From D towards DQG, one inequality at a time: singlet o-xylylene (C₈H₈), (8e, 8o)

The model geometry, chosen for the singlet, is planar C2v, with these bond lengths in Å: C1–C2, C7–C8 1.35; C2–C3, C6–C7 1.45; C2–C7 1.47; C3–C4, C5–C6 1.34; C4–C5 1.43; C1–H1, C8–H7 1.08; C1–H2, C8–H8 1.07; C3–H3, C6–H6 1.08; C4–H4, C5–H5 1.08. Angles: C3–C2–C1 119°, C7–C2–C1 124°, H1–C1–C2 121°, H2–C1–C2 123°, H3–C3–C2 117°, H4–C4–C3 121°. Dihedral: C3–C2–C1–H1 0°. H is the Coulomb Hamiltonian of 8 electrons in the 8 natural orbitals of a ¹A₁ CASSCF/6-31G solution, with 24 inner orbitals (11 a₁, 2 a₂, 1 b₁, 10 b₂) kept full. This finite model is defined by its integrals in double precision, and its lower bounds say nothing about the continuum.

Orbitals (C2v labels; main atomic weights):
1 (b₁): π(C–C); C4/C5 2p 70%, C3/C6 2p 25%
2 (a₁): σ(C–C, C–H); C4/C5 2p 42%, C4/C5 2s 37%
3 (b₂): σ(C4–H4, C5–H5); H4/H5 1s 46%, C4/C5 2p 39%
4 (a₁): σ(C–C, C–H); C4/C5 2p 75%, H4/H5 1s 21%
5 (b₂): σ*(C–C, C–H); C4/C5 2s 47%, C4/C5 2p 27%
6 (a₁): σ*(C4–H4, C5–H5); H4/H5 1s 56%, C4/C5 2p 25%
7 (b₂): σ*(C–C, C–H); C4/C5 2p 66%, H4/H5 1s 28%
8 (a₂): π*(C–C); C4/C5 2p 66%, C3/C6 2p 21%

The determinant Φ with occupations |22220000⟩ lies at −307.4256 hartree. E is H's lowest singlet eigenvalue, in millihartree (mEh) from there, and −E will be called the correlation energy. Starting from the D lower bound, how much does each short violated inequality of type Q or G buy?

Energy bounds are rounded outwards (lower ones down, upper ones up). The gaps and percentages that follow come from the printed numbers.

⟨H⟩ is linear in the one- and two-electron density matrices (the moments), so its minimum under conditions that every state obeys is a lower bound, here certified in interval arithmetic. The minimizing moments are called the optimum. With annihilators a, occupations n = a†a and their total N, ⟨B†B⟩ ≥ 0 for any linear combination B of monomials aa (D), a†a† (Q) or a†a (G). The moments are spin-invariant, and obey the sum rules ⟨X(N − 8)⟩ = ⟨XS_z⟩ = 0 for X = 1 or a†a.

Full CI (480 ¹A₁ functions) gives a state Ψ with the leading weights |22220000⟩ 0.966, |22110110⟩ 0.0035, |02220002⟩ 0.0033, |21121100⟩ 0.0031, |12210011⟩ 0.0027, |21211010⟩ 0.0027 and occupations 1.986, 1.985, 1.981, 1.979, 0.019, 0.019, 0.017, 0.015. Ψ proves E ≤ −67.62 and is numerically exact, so a lower bound's gap to that is its own slack. D gives E ≥ −4024.9, a gap of 5852% of the correlation energy, and DQG gives E ≥ −73.42 (8.6%, in 0.1 s). Each step below finds a few monomials that expose a violation in the last optimum, imposes the condition on all their combinations (a small block of its matrix), and minimizes again. Progress is given as a share of the way from D to DQG. Moments are uncertified, and those of the D optimum include the occupations 0.001, 2.567, 3.819, 1.322, 0.114, 0.111, 0.066, 0.001.

Step 1. The optimum violates G on orbital 3 [σ(C4–H4, C5–H5)]. For B = a†₃↑a₃↓, B†B = (1−n₃↑)n₃↓ = n₃↓ − n₃↑n₃↓ has the mean 0.005 in Ψ, but −2.649 in that optimum. Then E ≥ −3489.2, up by 535.7, and 14% of the way.

Step 2. The optimum violates G on orbitals 2 [σ(C–C, C–H)] and 3 [σ(C4–H4, C5–H5)]. For B = a†₂↑a₃↑, B†B = (1−n₂↑)n₃↑ = n₃↑ − n₂↑n₃↑ has the mean 0.008 in Ψ, but −1.844 in that optimum. Then E ≥ −3367.5, up by 121.7, and 17% of the way.

Step 3. The optimum violates Q on orbitals 2 [σ(C–C, C–H)], 3 [σ(C4–H4, C5–H5)] and 4 [σ(C–C, C–H)]. Take B₁ = a†₃↑a†₄↓ and B₂ = a†₂↑a†₃↓.
rounded mean of | Ψ | after step 2
B₁†B₁ = (1−n₃↑)(1−n₄↓) = 1 − n₃↑ − n₄↓ + n₃↑n₄↓ | 0.003 | 0.341
B₂†B₂ = (1−n₂↑)(1−n₃↓) = 1 − n₂↑ − n₃↓ + n₂↑n₃↓ | 0.002 | 0.015
B₁†B₂ = a₄↓a₃↑a†₂↑a†₃↓ = a†₂↑a†₃↓a₄↓a₃↑ | 0.002 | −1.580
In the last column the cross term's size exceeds the Cauchy–Schwarz limit √(0.341×0.015) = 0.072. For B = B₁ + B₂, ⟨B†B⟩ = 0.341 + 0.015 − 2×1.580 = −2.804, against 0.009 in Ψ. Then E ≥ −2979.7, up by 387.8, and 26% of the way.

Step 4. The optimum violates G on orbitals 3 [σ(C4–H4, C5–H5)] and 4 [σ(C–C, C–H)]. For B = a†₃↑a₄↑, B†B = (1−n₃↑)n₄↑ = n₄↑ − n₃↑n₄↑ has the mean 0.009 in Ψ, but −2.040 in that optimum. Then E ≥ −2661.4, up by 318.3, and 35% of the way.

Step 5. The optimum violates G on orbitals 2, 4 [σ(C–C, C–H)]. Take B₁ = a†₂↑a₄↓ and B₂ = a†₄↑a₂↓.
rounded mean of | Ψ | after step 4
B₁†B₁ = (1−n₂↑)n₄↓ = n₄↓ − n₂↑n₄↓ | 0.006 | 0.187
B₂†B₂ = n₂↓(1−n₄↑) = n₂↓ − n₂↓n₄↑ | 0.009 | −0.002
B₁†B₂ = a†₄↓a₂↑a†₄↑a₂↓ = −a†₄↑a†₄↓a₂↓a₂↑ | −0.002 | 1.927
The last column's −0.002 for B₂ is already impossible, and the cross term makes it worse. For B = B₁ − B₂, ⟨B†B⟩ = 0.187 − 0.002 − 2×1.927 = −3.669, against 0.019 in Ψ. Then E ≥ −2487.9, up by 173.5, and 39% of the way.

Step 6. The optimum violates Q on orbitals 2, 4 [σ(C–C, C–H)]. Take B₁ = a†₂↑a†₄↓ and B₂ = a†₂↓a†₄↑.
rounded mean of | Ψ | after step 5
B₁†B₁ = (1−n₂↑)(1−n₄↓) = 1 − n₂↑ − n₄↓ + n₂↑n₄↓ | 0.002 | −0.367
B₂†B₂ = (1−n₂↓)(1−n₄↑) = 1 − n₂↓ − n₄↑ + n₂↓n₄↑ | 0.002 | −0.367
B₁†B₂ = a₄↓a₂↑a†₂↓a†₄↑ = a†₂↓a†₄↑a₄↓a₂↑ | −0.002 | 1.067
The last column's −0.367 for B₁ is already impossible, and the cross term makes it worse. For B = B₁ − B₂, ⟨B†B⟩ = −0.367 − 0.367 − 2×1.067 = −2.868, against 0.008 in Ψ. Then E ≥ −2229.1, up by 258.8, and 45% of the way.

Step 7. The optimum violates G on orbitals 2 [σ(C–C, C–H)], 3 [σ(C4–H4, C5–H5)] and 4 [σ(C–C, C–H)]. Take B₁ = a†₂↑a₃↓ and B₂ = a†₄↑a₃↓.
rounded mean of | Ψ | after step 6
B₁†B₁ = (1−n₂↑)n₃↓ = n₃↓ − n₂↑n₃↓ | 0.006 | −0.296
B₂†B₂ = n₃↓(1−n₄↑) = n₃↓ − n₃↓n₄↑ | 0.008 | −0.338
B₁†B₂ = −n₃↓a†₄↑a₂↑ | −0.002 | 1.248
The last column's −0.338 for B₂ is already impossible, and the cross term makes it worse. For B = B₁ − B₂, ⟨B†B⟩ = −0.296 − 0.338 − 2×1.248 = −3.130, against 0.018 in Ψ. Then E ≥ −2105.0, up by 124.1, and 49% of the way.

Step 8. The optimum violates G on orbitals 3 [σ(C4–H4, C5–H5)] and 4 [σ(C–C, C–H)]. Take B₁ = a†₄↑a₃↓ and B₂ = a†₃↑a₄↓.
rounded mean of | Ψ | after step 7
B₁†B₁ = n₃↓(1−n₄↑) = n₃↓ − n₃↓n₄↑ | 0.008 | 0.018
B₂†B₂ = (1−n₃↑)n₄↓ = n₄↓ − n₃↑n₄↓ | 0.007 | −0.027
B₁†B₂ = a†₃↓a₄↑a†₃↑a₄↓ = −a†₃↑a†₃↓a₄↓a₄↑ | −0.003 | 0.978
The last column's −0.027 for B₂ is already impossible, and the cross term makes it worse. For B = B₁ − B₂, ⟨B†B⟩ = 0.018 − 0.027 − 2×0.978 = −1.965, against 0.021 in Ψ. Then E ≥ −2030.0, up by 75.0, and 50% of the way.

Step 9. The optimum violates G on orbitals 2 [σ(C–C, C–H)] and 3 [σ(C4–H4, C5–H5)]. Take B₁ = a†₂↑a₃↑ and B₂ = a†₃↓a₂↓.
rounded mean of | Ψ | after step 8
B₁†B₁ = (1−n₂↑)n₃↑ = n₃↑ − n₂↑n₃↑ | 0.008 | 0.000
B₂†B₂ = n₂↓(1−n₃↓) = n₂↓ − n₂↓n₃↓ | 0.009 | −0.010
B₁†B₂ = a†₃↑a₂↑a†₃↓a₂↓ = a†₃↑a†₃↓a₂↓a₂↑ | 0.002 | −1.090
The last column's −0.010 for B₂ is already impossible, and the cross term makes it worse. For B = B₁ + B₂, ⟨B†B⟩ = 0.000 − 0.010 − 2×1.090 = −2.190, against 0.021 in Ψ. Then E ≥ −1893.3, up by 136.7, and 54% of the way.

Step 10. The optimum violates G on orbitals 1 [π(C–C)] and 2 [σ(C–C, C–H)]. For B = a†₂↑a₁↓, B†B = n₁↓(1−n₂↑) = n₁↓ − n₁↓n₂↑ has the mean 0.006 in Ψ, but −0.726 in that optimum. Then E ≥ −1860.2, up by 33.1, and 55% of the way.

Some later steps, taken in the same way:
step | type | the block's lowest eigenvalue | E ≥ | of the way | gap over −E
15 | G | −0.52 | −1460.8 | 65% | 2060%
20 | G | −0.47 | −1261.7 | 70% | 1766%
30 | G | −0.38 | −962.5 | 78% | 1323%
40 | G | −0.24 | −871.1 | 80% | 1188%

At step 10, withdrawing the block of step 1, 2, 3, 4, 5, 6, 7, 8, 9 or 10 would cost under 0.1, under 0.1, 457.3, 116.9, 204.9, 20.6, 157.6, 203.1, 169.7 or 33.1 mEh. After step 40, the whole matrices still have an eigenvalue of −0.39 in Q and −2.4 in G.